Quantum free energy of an octic well at T = 1

With ħ and Boltzmann's constant 1, H = p²/2 + V on the whole line, and V = (1/2)x⁸ − 2x². Bound F = −T ln Z, where Z = tr e^(−H/T).

Bounds are rounded outwards (lower ones down, upper ones up), and the gaps between them come from the printed numbers, unless stated otherwise.

Take a Gaussian state centred at 0 with variances 2/7 in x and 4/3 in p. By Wick, ⟨x⁸⟩ = 240/343 and ⟨x²⟩ = 2/7, so ⟨H⟩ = 2/3 + 120/343 − 4/7 = 458/1029. The variances' product is (n + ½)² = 8/21, and that Bose occupation n gives the entropy S = (n + 1)ln(n + 1) − n ln n ≈ 0.3751. Any state has ⟨H⟩ − TS ≥ F (Gibbs–Bogoliubov), so F ≤ 0.0700.

Oscillator states |n⟩ of frequency 7/3 have ⟨H⟩ ≈ 0.073797n⁴ + 0.14759n³ + 0.36899n² + 0.60471n + 0.26546, whose lowest values are 0.265, 1.461, 5.312, 15.363, 36.926. By Peierls's inequality their Boltzmann factors sum to at most Z, so all those with n ≤ 39 together give F ≤ −0.0038.

From below, V = (794/1331)x² − 31104/14641 + P with P = ((1/2)x⁴ + (12/11)x² + 216/121)(x² − 12/11)² ≥ 0. Dropping P lowers every level, and leaves a harmonic well with floor −2.12445 and ω² = 1588/1331. The floor plus T ln(2 sinh(ω/2T)), about −2.12445 + 0.13750, gives F ≥ −1.9870.

Golden–Thompson, tr e^(A+B) ≤ tr e^A e^B, puts F above its classical value: Z ≤ √(T/2π) ∫e^(−V/T). The first factor is 0.39894, and interval arithmetic puts the integral at most 5.9535, so F ≥ −0.8651. Keeping ω²x²/2 with the kinetic energy, for ω = 4/3, Mehler's kernel gives Z ≤ √(ω/(2π sinh(ω/T))) ∫exp((κx² − V)/T) with κ = ω²/2 − Tω tanh(ω/2T) ≈ 0.1118. The first factor is 0.34674, and with κ unrounded the integral is at most 6.4561, so F ≥ −0.8059.

Jensen's inequality for paths about their centroid (Feynman–Hibbs) smears V with variance 1/(12T) = 1/12 into (1/2)x⁸ + (7/6)x⁶ + (35/48)x⁴ − (541/288)x² − 2269/13824. The same formula then bounds Z from below, with an integral of at least 3.2308, so F ≤ −0.2537. Binding paths to their centroid with frequency ω = 7/2 (Feynman–Kleinert) cuts the variance to v = (T/ω²)(u coth u − 1) ≈ 0.07012, where u = ω/2T, and adds T ln(sinh u/u) − ω²v/2 ≈ 0.0371. The potential is then about 0.5x⁸ + 0.9817x⁶ + 0.5163x⁴ − 1.928x² − 0.1019. Unrounded, it gives an integral of at least 3.37925, so F ≤ −0.2987.

Another split, picked for its gap in a larger basis, is V = (196/27)x² − 625/54 + P with P = ((1/2)x⁴ + (5/3)x² + 25/6)(x² − 5/3)². Now keep P, and let Π project on the harmonic well's lowest states. The levels of ΠHΠ bound F from above. Replacing P by the smaller PΠ(ΠPΠ)⁻¹ΠP (Bazley–Fox) bounds it from below, and changes only finitely many harmonic levels, so the rest sum exactly. Gaps are relative to the estimated mean energy above V's minimum, Δ ≈ 1.77.
states | F ≥ | F ≤ | gap/Δ | time
2 | −2.697 | 0.506 | 181% | <0.01 s
4 | −0.475 | −0.257 | 12% | <0.01 s
6 | −0.442 | −0.323 | 6.7% | <0.01 s
8 | −0.396 | −0.372 | 1.4% | <0.01 s
12 | −0.3888 | −0.3850 | 0.21% | <0.01 s
16 | −0.38722 | −0.38649 | 0.041% | <0.01 s
24 | −0.386973 | −0.386947 | 0.0015% | <0.01 s
32 | −0.3869622 | −0.3869579 | 0.00024% | <0.01 s
With 12 states the first levels lie in [−0.074, −0.070], [0.991, 0.998], [3.60, 3.63], [6.93, 6.99], [10.97, 11.14]. With the first split, 12 states would leave an unrounded gap of 20% of Δ. That split's harmonic bound beats the first row's lower bound.

These are the bounds on F over a range of temperatures, with each simple method's parameters chosen anew.
T | harmonic: F ≥ | classical: F ≥ | Mehler: F ≥ | 32 states | Gaussian: F ≤ | Peierls: F ≤ | Hibbs: F ≤ | Kleinert: F ≤
4 | −6.492 | −3.868 | −3.806 | [−3.615, −3.614] | −2.461 | −2.964 | −3.598 | −3.601
2 | −3.226 | −1.567 | −1.504 | [−1.225, −1.224] | −0.512 | −0.742 | −1.175 | −1.188
1 | −1.987 | −0.866 | −0.806 | [−0.387, −0.386] | 0.070 | −0.003 | −0.253 | −0.298
1/2 | −1.541 | −0.794 | −0.742 | [−0.129, −0.128] | 0.191 | 0.187 | 0.156 | 0.043
1/4 | −1.409 | −0.949 | −0.898 | [−0.076, −0.075] | 0.201 | 0.201 | 0.648 | 0.170